Choosing N-representability conditions beyond P, Q and G: 10 electrons in 8 orbitals of the guanidinium ion

The guanidinium ion (CH₆N₃⁺, SMILES NC(N)=[NH2+], with its heavy atoms numbered from the left). Bond lengths in Å: N1–C, C–N3, C–N4 1.33; N3–H7, N3–H8 1.01. We keep 10 electrons in 8 delocalized RHF/6-31G* orbitals, named by their main parts, and freeze the other 22. Filled in the mean field: 1 = σ(N3–H7) + σ(N3–H8), 2 = σ(N3–H7) − σ(N3–H8), 3 = π(N1–C) + π(C–N3) + π(C–N4), 4 = π(N1–C) − π(C–N3) − π(C–N4), 5 = π(C–N3) − π(C–N4). Empty: 6 = p(N1) − p(C) + p(N3) + p(N4), 7 = σ*(N3–H7) + σ*(N3–H8), 8 = σ*(N3–H7) − σ*(N3–H8).

H = Σ h_pq E_pq + ½ Σ (pq|rs)(E_pq E_rs − δ_qr E_ps), where E_pq = a_p†a_q + b_p†b_q, and a and b annihilate up and down electrons. Our bounds are for this finite model, defined by these rounded integrals, with h_pq = h_qp, (pq|rs) = (qp|rs) = (rs|pq) and all others zero. Repulsion integrals under 15 were replaced by their mean field. All energies are in millihartree.
h11 = −4845, h22 = −4511, h33 = −3658, h44 = −3246, h55 = −3695, h66 = −3298, h77 = −3399, h88 = −3485, h17 = −599, h28 = −599, h34 = 286, h35 = −471, h36 = 25, h45 = 400, h46 = 223, h56 = −363
(11|11) = 699, (11|22) = 611, (11|33) = 307, (11|44) = 260, (11|55) = 390, (11|66) = 314, (11|77) = 588, (11|88) = 572, (22|22) = 608, (22|33) = 314, (22|44) = 265, (22|55) = 378, (22|66) = 322, (22|77) = 533, (22|88) = 575, (33|33) = 389, (33|44) = 359, (33|55) = 359, (33|66) = 425, (33|77) = 273, (33|88) = 299, (44|44) = 440, (44|55) = 294, (44|66) = 367, (44|77) = 236, (44|88) = 253, (55|55) = 440, (55|66) = 367, (55|77) = 338, (55|88) = 361, (66|66) = 506, (66|77) = 278, (66|88) = 307, (77|77) = 546, (77|88) = 527, (88|88) = 579
(12|12) = 149, (13|13) = 15, (15|15) = 38, (16|16) = 15, (17|17) = 122, (18|18) = 52, (27|27) = 68, (28|28) = 134, (34|34) = 105, (35|35) = 105, (36|36) = 84, (45|45) = 73, (46|46) = 62, (56|56) = 62, (57|57) = 16, (78|78) = 130
(11|17) = 132, (11|28) = 74, (11|34) = −76, (11|35) = 131, (11|36) = 29, (11|45) = −113, (11|46) = −61, (11|56) = 105, (22|17) = 73, (22|28) = 83, (22|34) = −67, (22|35) = 116, (22|36) = 15, (22|45) = −98, (22|46) = −51, (22|56) = 88, (33|17) = 43, (33|28) = 61, (33|36) = −38, (44|17) = 31, (44|28) = 43, (44|34) = 87, (44|36) = 18, (44|46) = 65, (55|17) = 73, (55|28) = 80, (55|34) = −87, (55|36) = 18, (55|46) = −65, (66|17) = 46, (66|28) = 66, (66|36) = −84, (77|17) = 71, (77|28) = 21, (77|34) = −59, (77|35) = 102, (77|36) = 22, (77|45) = −88, (77|46) = −47, (77|56) = 82, (88|17) = 58, (88|28) = 72, (88|34) = −64, (88|35) = 112, (88|36) = 16, (88|45) = −94, (88|46) = −49, (88|56) = 85
(12|27) = −48, (12|78) = 119, (13|15) = 23, (14|15) = −22, (15|16) = 23, (15|57) = 21, (15|67) = 15, (17|28) = 94, (17|34) = −24, (17|35) = 41, (17|36) = 16, (17|45) = −37, (17|46) = −21, (17|56) = 37, (18|27) = 52, (18|78) = −41, (27|78) = −70, (28|34) = −23, (28|35) = 39, (28|45) = −32, (28|46) = −18, (28|56) = 30, (34|46) = 75, (35|45) = −87, (35|56) = 75, (45|56) = −65

How cheaply can we bound the energy E of the lowest singlet to within 0.7? The variational 2-RDM (two-electron reduced density matrix) lower bound, or bootstrap, is a semidefinite program. Its unknowns are the one- and two-body moments (expectation values), and it minimizes ⟨H⟩ under conditions that the true state meets. The moments that it finds, the minimizer, need not be those of any state. They can be taken real, and averaged over spin rotations and the changes of orbitals' signs that leave H unchanged. We start with the sum rules ⟨N⟩ = 10, ⟨E_pq N⟩ = 10⟨E_pq⟩ and ⟨S²⟩ = 0, and with ⟨O†O⟩ ≥ 0 for every O that removes two electrons (the P condition), adds two (Q) or moves one (G). At each step we try further conditions, going on to larger ones, up to a limit, if none gains much. We shortlist them by their results, and from that list keep the cheapest that meets the target, or else the cheapest that gains at least half as much as the best.

For orbital 1, say, α1 = a1†a1, β1 = b1†b1, α1′ = 1 − α1, n1 = E11, m1 = 2 − n1, S1 is its spin, and z1, s1 and d1 project on zero, single and double occupation. A configuration lists the number of electrons in each orbital. The upper bound comes from a truncated configuration-interaction (CI) trial state, here multireference CISD (up to two electrons moved from 22222000, 11222011 or 20222002), at −24206.48. Its main configurations, with their weights rounded down, are 22222000 97.1%, 11222011 0.59%, 20222002 0.45%, 22022200 0.40%, 02222020 0.26%, 22202200 0.25%. We build several such states with the help of full CI, which is affordable here, and pick one with a small error. Full CI also guides the search, by showing how much is left to gain. Numbers are computed in floating point unless they are called proved. Proved bounds are rounded outwards. Unproved energies and gains can be off by 1 in their last digit, as we round them so that they add up. Working uses the printed numbers, an expectation value given without working uses the unrounded moments, and a 0 may be a small number rounded.

Step 1. P, Q and G give −24210.26, which leaves a gap of 3.78. We show a few of the moments, rounded, in units of 10⁻⁴. We mostly pick ones that differ a lot from the trial state's, or that a test below depends on.
moment | meaning | trial state | minimizer
z5 | orbital 5 empty | 25 | 44
m2n6 | holes in orbital 2 times electrons in orbital 6 | 18 | 189
n6n7 | electrons in orbital 6 times electrons in orbital 7 | 23 | 199
S1·S5 | spin correlation of orbital 1 and orbital 5 | −1 | −8
S5·S6 | spin correlation of orbital 5 and orbital 6 | −19 | −17
E82² | a pair from orbital 2 to orbital 8 | −1359 | −1505
E71E65 | electrons from orbital 1 to orbital 7 and from orbital 5 to orbital 6 | −758 | −875
Against the trial state, the minimizer changes the terms of H that move no electrons by +5.4. Among the others, it saves most on moving a pair from orbital 2 to orbital 8 (−2.0), then two electrons from orbitals 1 and 5 to orbitals 6 and 7 (−0.9), then a pair from orbital 5 to orbital 7 (−0.7).
With K = n6 + n7 + n8 electrons excited, ⟨K(K − 1)⟩/⟨K⟩ would be 1 for double excitations alone. It is 1.02 in the trial state and 2.41 in the minimizer, whose excitations come in larger bunches.

Erdahl's T1 condition is ⟨O†O + OO†⟩ ≥ 0 for any sum O of products of three annihilators. The three-body terms cancel. T2 is like T1, but for products of a creator followed by two annihilators. The negative eigenvalues of the whole T1 matrix, over spin orbitals, add up to −856 in those units, with most weight on products of the orbitals 127 (9%), 157 (5%), 177 (4%) and 128 (4%). Those of T2 add up to −6709, led by 2†48 (2%), 7†28 (2%), 6†17 (2%) and 8†17 (2%).

To find the numbered tests, we scan thousands of simple inequalities at the minimizer, and pick a few that it breaks, favouring short ones with a large estimated gain. For contrast, we sometimes add one that it meets.

(1) X = β5′ + α6 − α5′ takes integer values, so X(X − 1) ≥ 0.
⟨½X(X − 1)⟩ = ⟨α5′ − α5′β5′ − α5′α6 + β5′α6⟩ = 51 − 44 − 51 + 40 = −4, which is impossible. The trial state gives 0.1.

(2) The spin of orbital 5 can't pair fully with orbitals 1 and 6 at once. They have spin j ≤ 1, and its product with a spin ½ is at least −(j + 1)/2. So S5·(S1 + S6) ≥ −s5.
⟨s5 + S1·S5 + S5·S6⟩ = 15 + (−8) + (−17) = −10, which is impossible. The trial state gives 5.8. Mixing in 10/15.8 ≈ 63% of the trial state would repair it, so alone it can close at most that much of the gap.

(3) An orbital that is empty or doubly occupied acts as a spin ½ (Anderson's pseudospin), which adding a pair flips. W = ¼[(n1 − 1)(n5 − 1) + (E15² + E51²)] is a product of the pseudospins of orbitals 1 and 5. It is ¼ or −¾ if neither is singly occupied, and otherwise 0. So W ≤ ¼(1 − s1).
⟨¼(1 − s1) − W⟩ = ⟨¼ m5 + ½ z1 − ¼ m1m5 − ½ E51²⟩ = ¼(103) + ½(47) − ¼(50) − ½(51) = 11.25, so it holds. The trial state gives 23.7.

Braces limit O to some orbitals. Three sets in braces give the orbitals for each of O's three factors. Doublet or quartet limits O to that spin. We can ask that a few orbitals have a positive reduced density matrix, with only the electron numbers and spins that the other orbitals can complete. Its higher moments are new unknowns, shared with any other condition on those orbitals.
A condition's cost is its number of Lagrange multipliers: one for an equation or inequality, and r(r + 1)/2 for each spin block with r rows, which makes 6304 for P, Q and G. Its least eigenvalue is that of its matrix at the current minimizer, in the moments' units, with a row for each distinct product of operators. Its gain is the rise in the bound when we add it and solve again. A density matrix has a row for each allowed state. Higher moments are chosen to make the least eigenvalue as large as possible, even where kept conditions share them.
To search for good orbitals for a type of condition, we estimate the gains of many choices, solve with up to three of the most promising, and list the best. Other candidates may just take the orbitals of a numbered test. In all we solve with 12 conditions, and list 9.
condition | cost | least eigenvalue | gain
(1) alone | 1 | – | 0.05
(2) alone | 1 | – | 0.03
(1) for every choice of orbitals | 56 | – | 0.05
density matrix of {1,5,6} | 105 | −1.0 | 0.16
(2) for every choice of orbitals | 168 | – | 0.03
quartet T2 on {1,2,7}†{1,7,8}{2,7,8} | 171 | −15 | 0.55
T1 on {1,2}{1,7,8}{2,7,8} | 181 | −17 | 0.50
T1 on {1,2,7,8} | 220 | −18 | 0.60
T2 on {1,2,7,8}†{1,2}{7,8} | 664 | −18 | 0.58
We keep quartet T2 on {1,2,7}†{1,7,8}{2,7,8}, and the gap falls to 3.23.

Step 2.
moment | meaning | trial state | minimizer
z5 | orbital 5 empty | 25 | 42
m1n8 | holes in orbital 1 times electrons in orbital 8 | 81 | 131
m2n6 | holes in orbital 2 times electrons in orbital 6 | 18 | 180
n6n7 | electrons in orbital 6 times electrons in orbital 7 | 23 | 229
E81² | a pair from orbital 1 to orbital 8 | −414 | −609
⟨K(K − 1)⟩/⟨K⟩ is 2.22, against 1.02 in the trial state.

The negative eigenvalues of T1 add up to −689, led by 128 (8%), 477 (7%), 127 (5%) and 566 (4%). Those of T2 add up to −6042, led by 2†47 (2%), 2†48 (2%), 6†17 (2%) and 1†47 (1%).

(4) This tests the amplitude for moving an electron from orbital 5 to orbital 6 with the T2 operators u = b5†a5a6 and v = b1†a1a5, writing (u,v) for ⟨u†v + vu†⟩.
(u,u) = ⟨α5β5′α6 + α5′β5α6′⟩ = ⟨α5′ − α5′β5′ − α5′α6 + β5′α6⟩ = 50 − 42 − 50 + 38 = −4, which is already impossible
(v,v) = ⟨α1β1′α5 + α1′β1α5′⟩ = ⟨β1′ − α1′β1′ + α1′α5′ − β1′α5′⟩ = 81 − 43 + 11 − 15 = 34
(u,v) = ⟨a6†b1†b5a1⟩ = −13
For O = 4u + v, (O,O) = 16(−4) + 34 + 8(−13) = −134, which is impossible. The trial state gives 38.

(5) X = α1′ + α2′ − α8 takes integer values, so X(X − 1) ≥ 0.
⟨½X(X − 1)⟩ = ⟨α8 + α1′α2′ − α1′α8 − α2′α8⟩ = 97 + 6 − 28 − 83 = −8, which is impossible. The trial state gives 0.

We solve with 13 conditions, and list 8.
condition | cost | least eigenvalue | gain
(5) for every choice of orbitals | 56 | – | 0.14
density matrix of {1,2,8} | 105 | −0.53 | 0.11
density matrix of {1,5,6} | 105 | −1.1 | 0.16
T1 on {1,2,7,8} | 220 | −9.6 | 0.29
(4) for every choice of orbitals | 336 | – | 0.10
quartet T2 on {5,7,8}†{1,5,7,8}{2,5,7,8} | 465 | −15 | 0.31
T1 on {1,2,5}{2,5,7}{1,2,7,8} | 650 | −9.1 | 0.49
T2 on {1,5,6}†{5}{1,3,4,5,6,7} | 681 | −16 | 0.26
We keep T1 on {1,2,7,8}, and the gap falls to 2.94.

Step 3.
moment | meaning | trial state | minimizer
z5 | orbital 5 empty | 25 | 44
m2n6 | holes in orbital 2 times electrons in orbital 6 | 18 | 218
n6n7 | electrons in orbital 6 times electrons in orbital 7 | 23 | 239
S1·S5 | spin correlation of orbital 1 and orbital 5 | −1 | −9
E81E72 | electrons from orbital 1 to orbital 8 and from orbital 2 to orbital 7 | −361 | −405
⟨K(K − 1)⟩/⟨K⟩ is 2.27, against 1.02 in the trial state.

The negative eigenvalues of T1 add up to −587, led by 266 (7%), 477 (7%), 177 (5%) and 566 (5%). Those of T2 add up to −5726, led by 2†47 (2%), 2†48 (2%), 6†17 (2%) and 6†47 (2%).

(6) W = 3 S5·S6 + S1·S5 vanishes unless orbital 5 has an unpaired electron. If only orbital 6 has one too, W ≥ −9/4, and if only 1 has, W ≥ −¾. If both have, W is 1 in the quartet and −1 ± ½√7 in the doublets. So, rounding down, W ≥ −(19/8) s5.
⟨(19/8) s5 + 3 S5·S6 + S1·S5⟩ = (19/8)(15) + 3(−17) + (−9) ≈ −24.4, which is impossible. The trial state gives 2.9.

(7) This tests the amplitude for moving two electrons from orbitals 1 and 6 to orbitals 5 and 7 with the T2 operators u = b5†a1a5 and v = b6†a5a7.
(u,u) = ⟨α1α5β5′ + α1′α5′β5⟩ = ⟨β5′ + α1′α5′ − α1′β5′ − α5′β5′⟩ = 51 + 7 − 13 − 44 = 1
(v,v) = ⟨α5β6′α7 + α5′β6α7′⟩ = ⟨α7 + α5′β6 − α5′α7 − β6α7⟩ = 97 + 39 − 23 − 65 = 48
(u,v) = ⟨a7†b5†b6a1⟩ = 29
For O = 2u − v, (O,O) = 4(1) + 48 − 4(29) = −64, which is impossible. The trial state gives 37.

We solve with 16 conditions, and list 11.
condition | cost | least eigenvalue | gain
(6) alone | 1 | – | 0.06
T2 on {5,6}†{5}{1,7} | 46 | −14 | 0.24
density matrix of {3,5,6} | 105 | −0.59 | 0.19
T1 on {1,7}{1,2,5}{2,5,7} | 181 | −6.6 | 0.09
quartet T2 on {5,6}†{1,6,7,8}{5,6,7,8} | 210 | −15 | 0.21
T1 on {3,4,5,6} | 220 | −9.1 | 0.09
(6) for every choice of orbitals | 336 | – | 0.06
T2 on {1,4,5,6}†{5}{1,4,6,7} | 664 | −16 | 0.32
T1 on {1,3,4,5,6} | 875 | −13 | 0.30
T2 on {1,4,5,6}†{5}{1,2,4,6,7,8} | 1476 | −17 | 0.33
density matrices of {1,5,6,7} and {3,5,6,7} | 1804 | −0.82 | 0.84
We keep the density matrices of {1,5,6,7} and {3,5,6,7}, and the gap falls to 2.10.

Step 4.
moment | meaning | trial state | minimizer
m1m3 | holes in orbital 1 times holes in orbital 3 | 3 | 64
m1n7 | holes in orbital 1 times electrons in orbital 7 | 191 | 231
m2n6 | holes in orbital 2 times electrons in orbital 6 | 18 | 192
n6n8 | electrons in orbital 6 times electrons in orbital 8 | 18 | 196
E81E72 | electrons from orbital 1 to orbital 8 and from orbital 2 to orbital 7 | −361 | −390
Against the trial state, the minimizer changes the terms of H that move no electrons by +4.32. Among the others, it saves most on moving two electrons from orbitals 1 and 2 to orbitals 7 and 8 (−0.80), then a pair from orbital 4 to orbital 6 (−0.60), then two electrons from orbitals 1 and 3 to orbitals 6 and 7 (−0.56).
⟨K(K − 1)⟩/⟨K⟩ is 2.07, against 1.02 in the trial state.

The negative eigenvalues of T1 add up to −414, led by 478 (9%), 238 (8%), 266 (6%) and 477 (5%). Those of T2 add up to −4094, led by 2†48 (3%), 2†47 (3%), 4†23 (2%) and 3†47 (2%).

(8) This tests the amplitude for moving two electrons from orbitals 1 and 7 to orbitals 2 and 8 with the T2 operators u = b3†a1a7, v = b3†a2a8, w = b1†a3a7 and x = b2†a3a8.
(u,u) = ⟨α1β3′α7 + α1′β3α7′⟩ = ⟨α1′ − α1′β3′ − α1′α7 + β3′α7⟩ = 80 − 13 − 68 + 3 = 2
(v,v) = ⟨α2β3′α8 + α2′β3α8′⟩ = ⟨α2′ − α2′β3′ − α2′α8 + β3′α8⟩ = 101 − 8 − 79 + 17 = 31
(w,w) = ⟨β1′α3α7 + β1α3′α7′⟩ = ⟨α3′ − β1′α3′ + β1′α7 − α3′α7⟩ = 51 − 13 + 47 − 5 = 80
(x,x) = ⟨β2′α3α8 + β2α3′α8′⟩ = ⟨α3′ − β2′α3′ + β2′α8 − α3′α8⟩ = 51 − 8 + 60 − 22 = 81
(u,v) = ⟨a2†a8†a7a1⟩ = −16
(u,w) = ⟨−a3†b3†b1a1⟩ = −13
(u,x) = 0
(v,w) = 0
(v,x) = ⟨−a3†b3†b2a2⟩ = 10
(w,x) = ⟨−a8†b1†b2a7⟩ = 34
For O = 6u + 3v + w − x, (O,O) = 36(2) + 9(31) + 80 + 81 + 36(−16) + 12(−13) − 12(0) + 6(0) − 6(10) − 2(34) = −348, which is impossible. The trial state gives 138.

T2′ extends T2 by letting each of its two squares add its own single annihilators, on any of the same orbitals, to O.
We solve with 21 conditions, and list 12. From a long list like this one we also drop some at random, but never the best of all.
condition | cost | least eigenvalue | gain
(8) with any coefficients | 10 | −8.2 | 0.08
T2 on {3,5}†{1,8}{2,7} | 172 | −12 | 0.06
T1 on {3,4,5,6} | 220 | −1.8 | 0.01
T2 on {1,2,3}†{7,8}{1,2,3} | 837 | −13 | 0.08
density matrix of {1,2,7,8} | 902 | −0.40 | 0.64
T2 on {1,4,5,6}†{5}{1,2,4,6,7,8} | 1476 | −6.8 | 0.00
T1 on {1,2,7}{2,7,8}{3,4,5,6} | 1896 | −15 | 0.13
T1 on {1,2,3,4,5,6} | 2695 | −7.6 | 0.17
T2′ on {1,2,3,8}†{1,7,8}{2,6,7,8} | 4944 | −10 | 0.20
quartet T2 on {1,3,4,5}†{1,3,4,5,6,7,8}{2,3,4,5,6,7,8} | 6328 | −16 | 0.31
T1 on {1,2,3,4,5,6,7} | 6958 | −15 | 0.27
T2 on {2,3,4,6,8}†{1,7,8}{2,3,4,7,8} | 10345 | −13 | 0.21
The last addition has cut the gain of T1 on {3,4,5,6} from 0.09 to 0.01. We keep the density matrix of {1,2,7,8}, and the gap falls to 1.46.

Step 5.
moment | meaning | trial state | minimizer
m2n6 | holes in orbital 2 times electrons in orbital 6 | 18 | 211
m4n7 | holes in orbital 4 times electrons in orbital 7 | 5 | 96
n6n8 | electrons in orbital 6 times electrons in orbital 8 | 18 | 182
E43² | a pair from orbital 3 to orbital 4 | 64 | 71
E64² | a pair from orbital 4 to orbital 6 | −999 | −1095
⟨K(K − 1)⟩/⟨K⟩ is 1.88, against 1.02 in the trial state.

The negative eigenvalues of T1 add up to −312, led by 478 (12%), 266 (10%), 477 (10%) and 238 (7%). Those of T2 add up to −2887, led by 2†47 (5%), 2†48 (3%), 2†58 (3%) and 4†23 (2%).

(9) This tests the amplitude for moving a pair from orbital 3 to orbital 4 with the T2 operators u = b3†a4b7, v = b4†a3b7 and w = b3†b1a6.
(u,u) = ⟨β3′α4β7 + β3α4′β7′⟩ = ⟨α4′ − β3′α4′ + β3′β7 − α4′β7⟩ = 36 − 0 + 2 − 24 = 14
(v,v) = ⟨α3β4′β7 + α3′β4β7′⟩ = ⟨α3′ − α3′β4′ − α3′β7 + β4′β7⟩ = 48 − 0 − 1 + 24 = 71
(w,w) = ⟨β1β3′α6 + β1′β3α6′⟩ = ⟨β1′ − β1′β3′ − β1′α6 + β3′α6⟩ = 77 − 12 − 23 + 44 = 86
(u,v) = ⟨−a4†b4†b3a3⟩ = −36
(u,w) = ⟨−a4†b7†b1a6⟩ = 20
(v,w) = 0
For O = 4u + 2v − w, (O,O) = 16(14) + 4(71) + 86 + 16(−36) − 8(20) − 4(0) = −142, which is impossible. The trial state gives 112.

We solve with 12 conditions, and list 10.
condition | cost | least eigenvalue | gain
(9) with any coefficients | 6 | −7.1 | 0.04
T2 on {3,4}†{6,7}{1,3,4} | 378 | −9.2 | 0.05
density matrices of {2,4,6}, {2,4,7}, {3,4,7} and {4,6,7} | 420 | −1.6 | 0.13
density matrix of {4,5,6,7} | 902 | −0.57 | 0.17
T1 on {1,2,4,7}{1,2,3,6,7}{2,3,4,6,7,8} | 5545 | −14 | 0.11
quartet T2 on {1,3,4,7}†{1,3,4,5,6,7,8}{2,3,4,5,6,7,8} | 6328 | −9.9 | 0.15
quartet T2 on {1,3,4,5}†{1,3,4,5,6,7,8}{2,3,4,5,6,7,8} | 6328 | −14 | 0.23
T1 on {1,2,3,4,5,6,7} | 6958 | −17 | 0.13
all of T1 | 15792 | −22 | 0.26
T2′ on {1,3,4,6,7,8}†{3,4,5,6}{1,2,3,4,5,6,7} | 38782 | −29 | 0.31
We keep the density matrix of {4,5,6,7}, and the gap falls to 1.29.

Step 6. The unit is now 10⁻⁵.
moment | meaning | trial state | minimizer
m2n6 | holes in orbital 2 times electrons in orbital 6 | 178 | 1679
n6n7 | electrons in orbital 6 times electrons in orbital 7 | 228 | 452
n6n8 | electrons in orbital 6 times electrons in orbital 8 | 178 | 1918
E71E65 | electrons from orbital 1 to orbital 7 and from orbital 5 to orbital 6 | −7583 | −8080
E71E82 | electrons from orbital 1 to orbital 7 and from orbital 2 to orbital 8 | −11276 | −11471
⟨K(K − 1)⟩/⟨K⟩ is 1.64, against 1.02 in the trial state.

The negative eigenvalues of T1 add up to −2357, led by 488 (19%), 267 (14%), 588 (5%) and 167 (4%). Those of T2 add up to −21324, led by 2†48 (8%), 8†67 (3%), 8†28 (3%) and 4†23 (3%).

(10) This tests the amplitude for moving two electrons from orbitals 1 and 7 to orbitals 2 and 8 with the T2 operators u = b6†a2a8 and v = b6†a1a7.
(u,u) = ⟨α2β6′α8 + α2′β6α8′⟩ = ⟨α8 + α2′β6 − α2′α8 − β6α8⟩ = 918 + 421 − 773 − 490 = 76
(v,v) = ⟨α1β6′α7 + α1′β6α7′⟩ = ⟨α7 + α1′β6 − α1′α7 − β6α7⟩ = 906 + 158 − 628 − 128 = 308
(u,v) = ⟨a2†a8†a7a1⟩ = −193
For O = 3u + 2v, (O,O) = 9(76) + 4(308) + 12(−193) = −400, which is impossible. The trial state gives 80. So alone it can close at most 400/480 ≈ 83% of the gap.

We solve with 6 conditions, and list 5.
condition | cost | least eigenvalue | gain
(10) alone | 1 | – | 0.04
T2 on {6}†{1,2}{7,8} | 46 | −33 | 0.04
density matrix of {2,4,6,8} | 902 | −8.6 | 0.04
all of T1 | 15792 | −299 | 0.20
T2 on {2,3,4,5,6,7,8}†{1,2,3,4,6,8}{1,2,4,5,6,8} | 65163 | −355 | 0.17
We keep all of T1, and the gap falls to 1.09.

Step 7. The unit is now 10⁻⁴.
moment | meaning | trial state | minimizer
m2m4 | holes in orbital 2 times holes in orbital 4 | 5 | 49
m2n6 | holes in orbital 2 times electrons in orbital 6 | 18 | 91
n6n8 | electrons in orbital 6 times electrons in orbital 8 | 18 | 91
E65² | a pair from orbital 5 to orbital 6 | −968 | −1029
E71E82 | electrons from orbital 1 to orbital 7 and from orbital 2 to orbital 8 | −1128 | −1155
Against the trial state, the minimizer changes the terms of H that move no electrons by +2.78. Among the others, it saves most on moving two electrons from orbitals 1 and 2 to orbitals 7 and 8 (−0.53), then a pair from orbital 5 to orbital 6 (−0.37), then a pair from orbital 1 to orbital 7 (−0.35).
⟨K(K − 1)⟩/⟨K⟩ is 1.31, against 1.02 in the trial state.

The negative eigenvalues of T2 add up to −331, led by 4†23 (5%), 2†48 (5%), 3†48 (5%) and 8†28 (4%).

condition | cost | least eigenvalue | gain
T2 on {2,3,4,5,6}†{2,4,5,6,8}{2,3,4,5,6,8} | 18250 | −7.0 | 0.06
quartet T2 | 25200 | −4.1 | 0.08
T2 on {2,3,4,5,6,7,8}†{1,2,3,4,6,8}{1,2,4,5,6,8} | 65163 | −11 | 0.10
We keep T2 on {2,3,4,5,6}†{2,4,5,6,8}{2,3,4,5,6,8}, and the gap falls to 1.03.

Step 8.
moment | meaning | trial state | minimizer
d6 | orbital 6 doubly occupied | 90 | 99
m5 | holes in orbital 5 | 75 | 85
n6 | electrons in orbital 6 | 221 | 242
E71² | a pair from orbital 1 to orbital 7 | −1028 | −1056
E71E82 | electrons from orbital 1 to orbital 7 and from orbital 2 to orbital 8 | −1128 | −1157

The negative eigenvalues of T2 add up to −80, led by 1†36 (4%), 1†17 (3%), 5†36 (3%) and 3†17 (3%).

condition | cost | least eigenvalue | gain
quartet T2 on {1,2,3,5,6,7}†{1,3,4,5,6,7,8}{2,3,4,5,6,7,8} | 14196 | −0.62 | 0.02
T2 on {2,3,4,5,6,7,8}†{1,2,3,4,6,8}{1,2,4,5,6,8} | 65163 | −1.0 | 0.04
T2 on {1,2,3,4,5,6,7,8}†{2,3,4,5,6}{1,2,4,5,6,8} | 75008 | −1.2 | 0.07
We keep T2 on {2,3,4,5,6,7,8}†{1,2,3,4,6,8}{1,2,4,5,6,8}, and the gap falls to 0.99.

We stop here, at our limit of eight steps.

These eight additions cost 103204, and fall short of the target. Leaving out each addition in turn would lose 0.00, 0.00, 0.08, 0.29, 0.03, 0.13, 0.00 and 0.04. For comparison, P, Q and G would leave 1.79 with all of T1 at a cost of 15792, or 0.60 with all of T2′ at a cost of 164856.

For the conditions that we kept, the Lagrange multipliers write H as a constant plus terms with nonnegative expectation values (a sum-of-squares certificate, too long to print). Rounding them and the trial state, checking in exact arithmetic and rounding the result outwards proves −24207.47 ≤ E ≤ −24206.47.
Evaluating the certificate in the trial state shows where the remaining gap is, rounded so as to add up: 0.11 in Q, 0.48 in G, 0.08 in the density matrices of {1,5,6,7} and {3,5,6,7}, 0.08 in the density matrix of {1,2,7,8}, 0.02 in the density matrix of {4,5,6,7}, 0.08 in all of T1 and 0.14 in T2 on {2,3,4,5,6,7,8}†{1,2,3,4,6,8}{1,2,4,5,6,8}. The other conditions have under 0.01 each. Full CI gives −24207.01, so 0.53 of the gap is the trial state's own error.